Foreseeing from small pieces where a 2-RDM bound needs help: 8 electrons in 8 orbitals of 1,3-pentadiene with its C2–C3–C4–C5 dihedral at 135°

1,3-pentadiene (C₅H₈, SMILES C=C/C=C/C, with its heavy atoms numbered from the left), turned about its C3–C4 bond so that the dihedral C2–C3–C4–C5 is 135° (from 180°). Bond lengths in Å: C1–C2, C3–C4 1.33; C4–H10 1.08. We keep 8 electrons in 8 localized RHF/6-31G orbitals, and freeze the other 30. Filled in the mean field: 1 = σ(C1–C2), 2 = σ(C4–H10), 3 = π(C3–C4), 4 = π(C1–C2). Empty: 5 = π*(C1–C2), 6 = π*(C3–C4), 7 = σ*(C4–H10), 8 = σ*(C1–C2).

H = Σ h_pq E_pq + ½ Σ (pq|rs)(E_pq E_rs − δ_qr E_ps), where E_pq = a_p†a_q + b_p†b_q, and a and b annihilate up and down electrons. Our bounds are for this finite model, defined by these rounded integrals, with h_pq = h_qp, (pq|rs) = (qp|rs) = (rs|pq) and all others zero. Repulsion integrals under 8 were replaced by their mean field. All energies are in millihartree.
h11 = −3348, h22 = −2727, h33 = −2397, h44 = −2524, h55 = −2298, h66 = −2154, h77 = −1824, h88 = −2045, h12 = 2, h13 = 3, h18 = 92, h23 = −38, h24 = 1, h26 = 10, h27 = −172, h28 = 8, h34 = −75, h35 = 41, h36 = 35, h45 = 151, h46 = 6, h56 = 69, h57 = −12, h58 = 6, h67 = −67, h68 = −4, h78 = 1
(11|11) = 759, (11|22) = 161, (11|33) = 222, (11|44) = 505, (11|55) = 514, (11|66) = 227, (11|77) = 160, (11|88) = 682, (22|22) = 688, (22|33) = 363, (22|44) = 166, (22|55) = 174, (22|66) = 398, (22|77) = 643, (22|88) = 166, (33|33) = 439, (33|44) = 221, (33|55) = 236, (33|66) = 454, (33|77) = 363, (33|88) = 226, (44|44) = 439, (44|55) = 453, (44|66) = 224, (44|77) = 164, (44|88) = 488, (55|55) = 491, (55|66) = 238, (55|77) = 172, (55|88) = 520, (66|66) = 493, (66|77) = 399, (66|88) = 230, (77|77) = 649, (77|88) = 164, (88|88) = 666
(14|14) = 61, (15|15) = 24, (18|18) = 145, (23|23) = 18, (26|26) = 25, (27|27) = 160, (34|34) = 9, (35|35) = 16, (36|36) = 132, (37|37) = 12, (45|45) = 133, (46|46) = 15, (48|48) = 26, (56|56) = 12, (58|58) = 41, (67|67) = 19
(11|27) = 10, (11|34) = 14, (11|35) = −47, (11|36) = 43, (11|46) = −53, (22|18) = −19, (22|26) = −10, (22|28) = −8, (22|34) = −16, (22|35) = 33, (22|36) = −109, (22|45) = −33, (22|46) = 39, (22|56) = −11, (33|18) = −27, (33|27) = 71, (33|35) = 40, (33|45) = −42, (33|46) = 37, (33|56) = 15, (44|27) = 11, (44|34) = 12, (44|35) = −39, (44|36) = 38, (44|46) = −39, (55|18) = −10, (55|27) = 12, (55|34) = 15, (55|35) = −42, (55|36) = 42, (55|45) = −12, (55|46) = −41, (55|56) = 8, (66|18) = −27, (66|27) = 89, (66|35) = 44, (66|45) = −41, (66|46) = 42, (66|56) = 15, (77|18) = −18, (77|26) = −8, (77|34) = −16, (77|35) = 34, (77|36) = −107, (77|45) = −32, (77|46) = 39, (77|56) = −10, (88|27) = 10, (88|34) = 14, (88|35) = −47, (88|36) = 42, (88|46) = −50
(14|16) = −12, (14|58) = 45, (15|48) = 25, (16|58) = −9, (18|34) = −18, (18|45) = 106, (18|56) = −22, (23|26) = −20, (23|37) = 12, (23|67) = −15, (26|37) = −14, (26|67) = 19, (27|35) = 12, (27|36) = −37, (27|46) = 12, (34|36) = 23, (34|45) = −23, (34|56) = 8, (35|46) = 13, (36|46) = −9, (36|56) = 27, (37|67) = −14, (45|46) = −9, (45|56) = −26

We want to raise a lower bound on the energy E of the lowest singlet. In a large molecule, trying every condition would be too slow. Can small pieces of it, as in the method of increments, tell us which to add? The variational 2-RDM (two-electron reduced density matrix) lower bound, or bootstrap, is a semidefinite program. Its unknowns are the one- and two-body moments (expectation values), and it minimizes ⟨H⟩ under conditions that the true state meets. The moments that it finds, the minimizer, need not be those of any state. They can be taken real, and averaged over spin rotations. We start with the sum rules ⟨N⟩ = 8, ⟨E_pq N⟩ = 8⟨E_pq⟩ and ⟨S²⟩ = 0, and with ⟨O†O⟩ ≥ 0 for every O that removes two electrons (the P condition), adds two (Q) or moves one (G). At each step we try several further conditions, and keep the cheapest that gains at least nine tenths as much as the best.

For orbital 1, say, n1 = E11, m1 = 2 − n1, S1 is its spin, and z1, s1 and d1 project on zero, single and double occupation. A configuration lists the number of electrons in each orbital. The upper bound comes from a truncated configuration-interaction (CI) trial state, here multireference CISD (up to two electrons moved from 22220000, 22020200 or 22202000), at −13386.198. Its main configurations, with their weights rounded down, are 22220000 90.4%, 22020200 3.5%, 22202000 2.8%, 12211001 0.70%, 20220020 0.69%, 22111100 0.37%. We build several such states with the help of full CI, which is affordable here, and pick one with a small error. Full CI also guides the search, by showing how much is left to gain. Numbers are computed in floating point unless they are called proved. Proved bounds are rounded outwards. Unproved energies and gains can be off by 1 in their last digit, as we round them so that they add up. Working uses the printed numbers, an expectation value given without working uses the unrounded moments, and a 0 may be a small number rounded.

We group each empty orbital with the filled one with which it has the largest exchange integral (pq|pq), which gives {1,8}, {2,7}, {3,6} and {4,5}. A piece is a few of these groups, with the other orbitals frozen at their mean-field occupations. P, Q and G are exact for two electrons or two holes, so the error starts with pairs of groups. We compare them with the lowest singlet of each such piece that has two to four empty orbitals.
piece | filled orbitals | largest integral that excites both | gap
{1,2,7,8} | σ(C1–C2) and σ(C4–H10) | none | 0.013
{1,3,6,8} | σ(C1–C2) and π(C3–C4) | none | 0.012
{1,4,5,8} | σ(C1–C2) and π(C1–C2) | (18|45) = 106 | 0.918
{2,3,6,7} | σ(C4–H10) and π(C3–C4) | (27|36) = −37 | 1.598
{2,4,5,7} | σ(C4–H10) and π(C1–C2) | none | 0.000
{3,4,5,6} | π(C3–C4) and π(C1–C2) | (35|46) = 13 | 1.433
If these errors simply added, the whole bound's would be 3.974.

Step 1. P, Q and G give −13393.906, which leaves a gap of 7.708. We show a few of the moments, rounded, in units of 10⁻⁴. We mostly pick ones that differ a lot from the trial state's, or that a test below depends on.
moment | meaning | trial state | minimizer
d8 | σ*(C1–C2) doubly occupied | 29 | 40
z1 | σ(C1–C2) empty | 28 | 38
m2n8 | holes in σ(C4–H10) times electrons in σ*(C1–C2) | 0 | 250
n7n8 | electrons in σ*(C4–H10) times electrons in σ*(C1–C2) | 0 | 250
S1·S5 | spin correlation of σ(C1–C2) and π*(C1–C2) | 18 | 27
S5·S8 | spin correlation of π*(C1–C2) and σ*(C1–C2) | −33 | −54
E51E84 | electrons from σ(C1–C2) to π*(C1–C2) and from π(C1–C2) to σ*(C1–C2) | 104 | −121
Against the trial state, the minimizer changes the terms of H that move no electrons by +12.44. Among the others, it saves most on moving two electrons from σ(C1–C2) and π(C1–C2) to π*(C1–C2) and σ*(C1–C2) (−3.78), then a pair from σ(C4–H10) to σ*(C4–H10) (−2.32), then two electrons from π(C3–C4) and π(C1–C2) to π*(C1–C2) and π*(C3–C4) (−2.04).
With K = n5 + n6 + n7 + n8 electrons excited, ⟨K(K − 1)⟩/⟨K⟩ would be 1 for double excitations alone. It is 1.09 in the trial state and 1.87 in the minimizer, whose excitations come in larger bunches.

To find the numbered tests, we scan thousands of simple inequalities at the minimizer, and pick a few that it breaks, favouring short ones with a large estimated gain.

(1) The spin of σ*(C1–C2) can't pair fully with σ(C1–C2) and π*(C1–C2) at once. They have spin j ≤ 1, and its product with a spin ½ is at least −(j + 1)/2. So S8·(S1 + S5) ≥ −s8.
⟨s8 + S1·S8 + S5·S8⟩ = 69 + (−44) + (−54) = −29, which is impossible. The trial state gives 0.7.

(2) The spin of π*(C1–C2) can couple to σ(C1–C2) only while that holds one electron, and S1·S5 is −¾ in a singlet and ¼ in a triplet. So S1·S5 ≤ ¼ s1.
⟨¼ s1 − S1·S5⟩ = ¼(74) − 27 = −8.5, which is impossible. The trial state gives 0.4.

Erdahl's T1 condition is ⟨O†O + OO†⟩ ≥ 0 for any sum O of products of three annihilators. The three-body terms cancel. T2 is like T1, but for products of a creator followed by two annihilators. Braces limit O to some orbitals. Doublet or quartet limits O to that spin. We can ask that a few orbitals have a positive reduced density matrix, with only the electron numbers and spins that the other orbitals can complete. Its higher moments are new unknowns, shared with any other condition on those orbitals.
A condition's cost is its number of Lagrange multipliers: one for an equation or inequality, and r(r + 1)/2 for each spin block with r rows, which makes 6304 for P, Q and G. Its gain is the rise in the bound when we add it and solve again. Its gain in its piece is defined in the same way, for the piece made of its own orbitals, with the conditions kept so far that lie there.
condition | cost | gain in its piece | gain
T1 on {1,2,7,8} | 220 | 0.006 | 0.024
T1 on {1,4,5,8} | 220 | 0.675 | 1.044
T1 on {2,3,6,7} | 220 | 1.552 | 1.209
T1 on {2,4,5,7} | 220 | 0.000 | 0.098
quartet T2 on {1,3,6,8} | 300 | 0.006 | 0.019
density matrix of {3,4,5,6} | 945 | 1.433 | 1.277
We keep T1 on {2,3,6,7}, and the gap falls to 6.499.

Step 2.
moment | meaning | trial state | minimizer
d8 | σ*(C1–C2) doubly occupied | 29 | 39
z1 | σ(C1–C2) empty | 28 | 38
m1m2 | holes in σ(C1–C2) times holes in σ(C4–H10) | 0 | 223
m2n8 | holes in σ(C4–H10) times electrons in σ*(C1–C2) | 0 | 222
E51E84 | electrons from σ(C1–C2) to π*(C1–C2) and from π(C1–C2) to σ*(C1–C2) | 104 | −115
⟨K(K − 1)⟩/⟨K⟩ is 1.86, against 1.09 in the trial state.

The negative eigenvalues of the whole T1 matrix, over spin orbitals, add up to −2841 in those units, with most weight on products of the orbitals 356 (6%), 238 (5%), 247 (4%) and 167 (4%). Those of T2 add up to −14295, led by 7†28 (2%), 2†17 (2%), 4†36 (2%) and 4†45 (2%).

(3) W = 2 S1·S8 + S5·S8 vanishes unless σ*(C1–C2) has an unpaired electron. If only orbital 1 has one too, W ≥ −3/2, and if only 5 has, W ≥ −¾. If both have, W is ¾ in the quartet and −¾ ± ½√3 in the doublets. So, rounding down, W ≥ −(13/8) s8.
⟨(13/8) s8 + 2 S1·S8 + S5·S8⟩ = (13/8)(69) + 2(−44) + (−55) ≈ −31, which is impossible. The trial state gives 6.2.

(4) The spin of σ(C1–C2) can't pair fully with π(C1–C2) and σ*(C1–C2) at once. They have spin j ≤ 1. So S1·(S4 + S8) ≥ −s1.
⟨s1 + S1·S4 + S1·S8⟩ = 74 + (−50) + (−44) = −20, which is impossible. The trial state gives 0.6.

T2′ extends T2 by letting each of its two squares add its own single annihilators, on any of the same orbitals, to O.
condition | cost | gain in its piece | gain
quartet T2 on {1,3,6,8} | 300 | 0.006 | 0.020
quartet T2 on {2,3,6,7} | 300 | 0.000 | 0.353
quartet T2 on {3,4,5,6} | 300 | 1.414 | 1.054
density matrix of {1,2,7,8} | 945 | 0.013 | 0.092
density matrix of {1,4,5,8} | 945 | 0.918 | 1.877
density matrix of {3,4,5,6} | 945 | 1.433 | 1.510
T1 on {2,3,4,5,6,7} | 2695 | 2.257 | 2.276
T2′ on {2,4,5,7} | 2928 | 0.000 | 0.126
We keep T1 on {2,3,4,5,6,7}, and the gap falls to 4.223.

Step 3.
moment | meaning | trial state | minimizer
m1n7 | holes in σ(C1–C2) times electrons in σ*(C4–H10) | 0 | 238
m1n8 | holes in σ(C1–C2) times electrons in σ*(C1–C2) | 182 | 224
m4n8 | holes in π(C1–C2) times electrons in σ*(C1–C2) | 88 | 129
n7n8 | electrons in σ*(C4–H10) times electrons in σ*(C1–C2) | 0 | 238
E51E84 | electrons from σ(C1–C2) to π*(C1–C2) and from π(C1–C2) to σ*(C1–C2) | 104 | −105
⟨K(K − 1)⟩/⟨K⟩ is 1.65, against 1.09 in the trial state.

(5) An odd number of electrons in σ(C1–C2), π(C1–C2) and σ*(C1–C2) leaves a net spin. With Y = m1 + m4 − n8 − 1 and T = S1 + S4 + S8, Y + 2Tz is odd, so its square is at least 1, and averaging over rotations gives 3Y² + 4T² ≥ 3.
⟨Y²⟩ = ⟨1 − m1 − m4 + 3 n8 + 2 z1 + 2 z4 + 2 d8 + 2 m1m4 − 2 m1n8 − 2 m4n8⟩ = 10000 − 147 − 878 + 3(147) + 2(38) + 2(348) + 2(42) + 2(127) − 2(224) − 2(129) = 9820
⟨T²⟩ = ⟨¾ s1 + ¾ s4 + ¾ s8 + 2 S1·S4 + 2 S1·S8 + 2 S4·S8⟩ = ¾(72) + ¾(183) + ¾(63) + 2(−50) + 2(−44) + 2(26) = 102.5
⟨3Y² + 4T² − 3⟩ = 3(9820) + 4(102.5) − 30000 = −130, which is impossible. The trial state gives 1.2.

From here on, if no candidate gains much, we also try T2′ on one or two pieces of three groups, which we pick by an estimate on the whole molecule.
condition | cost | gain in its piece | gain
T1 on {1,4,5,8} | 220 | 0.675 | 1.095
density matrix of {1,2,7,8} | 945 | 0.013 | 0.028
density matrix of {1,3,6,8} | 945 | 0.012 | 0.271
density matrix of {1,4,5,8} | 945 | 0.918 | 1.719
T1 on {1,2,4,5,7,8} | 2695 | 0.790 | 1.115
T1 on {1,3,4,5,6,8} | 2695 | 3.510 | 2.128
T2′ on {2,4,5,7} | 2928 | 0.000 | 0.000
T2′ on {3,4,5,6} | 2928 | 1.433 | 0.011
We keep T1 on {1,3,4,5,6,8}, and the gap falls to 2.095.

Step 4.
moment | meaning | trial state | minimizer
m1m2 | holes in σ(C1–C2) times holes in σ(C4–H10) | 0 | 203
m1n7 | holes in σ(C1–C2) times electrons in σ*(C4–H10) | 0 | 190
m2n8 | holes in σ(C4–H10) times electrons in σ*(C1–C2) | 0 | 186
E72² | a pair from σ(C4–H10) to σ*(C4–H10) | −1704 | −1783
E81E54 | electrons from σ(C1–C2) to σ*(C1–C2) and from π(C1–C2) to π*(C1–C2) | −1507 | −1593
Against the trial state, the minimizer changes the terms of H that move no electrons by +5.41. Among the others, it saves most on moving two electrons from σ(C1–C2) and π(C1–C2) to π*(C1–C2) and σ*(C1–C2) (−1.94), then a pair from σ(C4–H10) to σ*(C4–H10) (−1.25), then a pair from σ(C1–C2) to σ*(C1–C2) (−0.73).
⟨K(K − 1)⟩/⟨K⟩ is 1.47, against 1.09 in the trial state.

The negative eigenvalues of T1 add up to −799, led by 248 (7%), 157 (6%), 177 (6%) and 228 (5%). Those of T2 add up to −4188, led by 2†17 (5%), 7†28 (4%), 7†27 (3%) and 2†27 (2%).

condition | cost | gain in its piece | gain
T1 on {1,3,6,8} | 220 | 0.006 | 0.000
quartet T2 on {1,2,7,8} | 300 | 0.006 | 0.004
quartet T2 on {2,3,6,7} | 300 | 0.000 | 0.025
quartet T2 on {2,4,5,7} | 300 | 0.000 | 0.000
quartet T2 on {3,4,5,6} | 300 | 1.414 | 0.000
density matrix of {1,4,5,8} | 945 | 0.918 | 0.073
T1 on {1,2,3,6,7,8} | 2695 | 0.017 | 0.025
T2′ on {1,4,5,8} | 2928 | 0.916 | 0.041
T2′ on {1,3,4,5,6,8} | 30201 | 0.546 | 0.682
T2′ on {2,3,4,5,6,7} | 30201 | 0.362 | 0.576
The last addition has cut the gain of the density matrix of {1,4,5,8} from 1.719 to 0.073. We keep T2′ on {1,3,4,5,6,8}, and the gap falls to 1.413.

At two of the four steps, a condition with the largest gain in its piece also gained most in the whole. These four additions cost 35811. Leaving out each addition in turn would lose 0.000, 0.547, 0.001 and 0.682. So T1 on {2,3,6,7} could now be dropped. For comparison, P, Q and G would leave 1.999 with all of T1 at a cost of 15792, or 0.967 with all of T2′ at a cost of 164856.

For the conditions that we kept, the Lagrange multipliers write H as a constant plus terms with nonnegative expectation values (a sum-of-squares certificate, too long to print). Rounding them and the trial state, checking in exact arithmetic and rounding the result outwards proves −13387.612 ≤ E ≤ −13386.198.
Evaluating the certificate in the trial state shows where the remaining gap is, rounded so as to add up: 0.079 in P, 0.053 in Q, 0.629 in G, 0.182 in T1 on {2,3,4,5,6,7}, 0.004 in T1 on {1,3,4,5,6,8} and 0.466 in T2′ on {1,3,4,5,6,8}. The other condition has under 0.001. Full CI gives −13387.057, so 0.859 of the gap is the trial state's own error.